The third gap of the optical superlattice 1.5 cos 2x − 1.5 cos 4x + 2 cos 10x

An atom on the infinite line has H = −d²/dx² + V with V = 1.5 cos 2x − 1.5 cos 4x + 2 cos 10x, of period π, in recoil units. Bound the gap between bands 3 and 4.

Bounds are rounded outwards (lower ones down, upper ones up). Percentages, and bounds on the gap for this V, come from the printed numbers.

V is even, so by Floquet theory gap n lies between the levels aₙ and bₙ that grow out of cos nx and sin nx. Here they are a₃ and b₃, of antiperiod π. Adding the amplitudes gives V ≥ v = −5.

a₃ is the second level among cos x, cos 3x, cos 5x, …, where
V cos x = 0.75 cos x − 0.75 cos 5x + cos 9x + cos 11x
V cos 3x = 0.75 cos 5x + 0.25 cos 7x + cos 13x
V cos 5x = −0.75 cos x + 0.75 cos 3x + cos 5x + 0.75 cos 7x − 0.75 cos 9x + cos 15x
V cos 7x = 0.25 cos 3x + 0.75 cos 5x + 0.75 cos 9x − 0.75 cos 11x + cos 17x
Twice the mean of f(H − E)g, for f and g up to cos 7x, is the matrix

  [1.75 − E, 0, −0.75, 0]
  [0, 9 − E, 0.75, 0.25]
  [−0.75, 0.75, 26 − E, 0.75]
  [0, 0.25, 0.75, 49 − E]

At E = 8.966 its pivots in Gaussian elimination (exact in sign) are −7.22, 0.0340, 0.568 and −1.78. As two are negative, min–max gives a₃ < 8.966. On the omitted waves H − E ≥ q² + v − E, where q ≥ 9 is the wave number. So the Schur complement is at least the matrix minus Σ uuᵀ/(q² + v − E), with u each wave's column of couplings. For the lower bound take E = 8.959:

omitted | u | denominator
cos 9x | (1, 0, −0.75, 0.75) | 81 − 5 − 8.959 = 67.041
cos 11x | (1, 0, 0, −0.75) | 121 − 5 − 8.959 = 107.041
cos 13x | (0, 1, 0, 0) | 169 − 5 − 8.959 = 155.041
cos 15x | (0, 0, 1, 0) | 225 − 5 − 8.959 = 211.041
cos 17x | (0, 0, 0, 1) | 289 − 5 − 8.959 = 275.041

The entries that change are
(1, 1): −7.209 − 1/67.041 − 1/107.041 ≈ −7.23326
(1, 3): −0.75 + 0.75/67.041 ≈ −0.73881
(1, 4): 0 − 0.75/67.041 + 0.75/107.041 ≈ −0.00418
(2, 2): 0.041 − 1/155.041 ≈ 0.03455
(3, 3): 17.041 − 0.5625/67.041 − 1/211.041 ≈ 17.02787
(3, 4): 0.75 + 0.5625/67.041 ≈ 0.75839
(4, 4): 40.041 − 0.5625/67.041 − 0.5625/107.041 − 1/275.041 ≈ 40.02372

The pivots become −7.23, 0.0346, 0.823 and 11.7. As only one is negative, a₃ ≥ 8.959.

b₃ is the second level among sin x, sin 3x, sin 5x, …, where
V sin x = −0.75 sin x + 1.5 sin 3x − 0.75 sin 5x − sin 9x + sin 11x
V sin 3x = 1.5 sin x + 0.75 sin 5x − 1.75 sin 7x + sin 13x
V sin 5x = −0.75 sin x + 0.75 sin 3x − sin 5x + 0.75 sin 7x − 0.75 sin 9x + sin 15x
V sin 7x = −1.75 sin 3x + 0.75 sin 5x + 0.75 sin 9x − 0.75 sin 11x + sin 17x
Up to sin 7x the matrix is

  [0.25 − E, 1.5, −0.75, 0]
  [1.5, 9 − E, 0.75, −1.75]
  [−0.75, 0.75, 24 − E, 0.75]
  [0, −1.75, 0.75, 49 − E]

At E = 9.148 its pivots are −8.90, 0.105, 11.2 and −0.457. As two are negative, b₃ < 9.148. For the lower bound take E = 9.14:

omitted | u | denominator
sin 9x | (−1, 0, −0.75, 0.75) | 81 − 5 − 9.14 = 66.86
sin 11x | (1, 0, 0, −0.75) | 121 − 5 − 9.14 = 106.86
sin 13x | (0, 1, 0, 0) | 169 − 5 − 9.14 = 154.86
sin 15x | (0, 0, 1, 0) | 225 − 5 − 9.14 = 210.86
sin 17x | (0, 0, 0, 1) | 289 − 5 − 9.14 = 274.86

The entries that change are
(1, 1): −8.89 − 1/66.86 − 1/106.86 ≈ −8.914315
(1, 3): −0.75 − 0.75/66.86 ≈ −0.761217
(1, 4): 0 + 0.75/66.86 + 0.75/106.86 ≈ 0.018236
(2, 2): −0.14 − 1/154.86 ≈ −0.146457
(3, 3): 14.86 − 0.5625/66.86 − 1/210.86 ≈ 14.846844
(3, 4): 0.75 + 0.5625/66.86 ≈ 0.758413
(4, 4): 39.86 − 0.5625/66.86 − 0.5625/106.86 − 1/274.86 ≈ 39.842685

The pivots become −8.91, 0.106, 11.3 and 0.270. As only one is negative, b₃ ≥ 9.14.

So 0.174 ≤ b₃ − a₃ ≤ 0.189. With other numbers of waves in each sector:

waves | a₃ | b₃ | uncertainty/gap | time
2 | [8.941, 9.001] | [9.12, 9.26] | 110% | 2 ms
3 | [8.9593, 8.9672] | [9.129, 9.225] | 57% | 2 ms
4 | [8.9594, 8.9660] | [9.1405, 9.1472] | 7.3% | 2 ms
5 | [8.9594, 8.9660] | [9.1405, 9.1470] | 7.2% | 2 ms
6 | [8.9594, 8.9660] | [9.1405, 9.1469] | 7.2% | 3 ms
7 | [8.959682, 8.959694] | [9.140758, 9.140778] | 0.018% | 2 ms
8 | [8.95968272, 8.95968281] | [9.1407585, 9.1407673] | 0.0049% | 2 ms
9 | [8.95968272, 8.95968281] | [9.14075873, 9.14075881] | 9.4×10⁻⁵% | 3 ms

The gap therefore lies in [0.18107592, 0.18107609]. Against b₃ ≈ 9.140759, the upper bound from four waves, 9.147125, is 0.006366 too high and the lower one, 9.140525, is 0.000234 too low. Using the smallest denominator throughout would leave it 0.008600 too low. Aronszajn's projection of V − v on the same waves leaves it 0.000226 too low.

Perturbatively, a₃ − b₃ is about twice the amplitude for scattering from wave number −3 to 3. Keeping only forward steps:
−3 → −1 → 1 → 3: 0.75×0.75×0.75/(8×8) ≈ 0.00659
−3 → −1 → 3: 0.75×(−0.75)/8 ≈ −0.0703
−3 → 1 → 3: (−0.75)×0.75/8 ≈ −0.0703
Twice their sum is about −0.268, which is 1.48 times the true value.

Changing one amplitude:

amplitude of cos 10x | a₃ − b₃
−2 | [−0.343, −0.342]
0 | [−0.262, −0.261]
1 | [−0.222, −0.221]
2 | [−0.182, −0.181]
4 | [−0.102, −0.101]
6 | [−0.0244, −0.0243]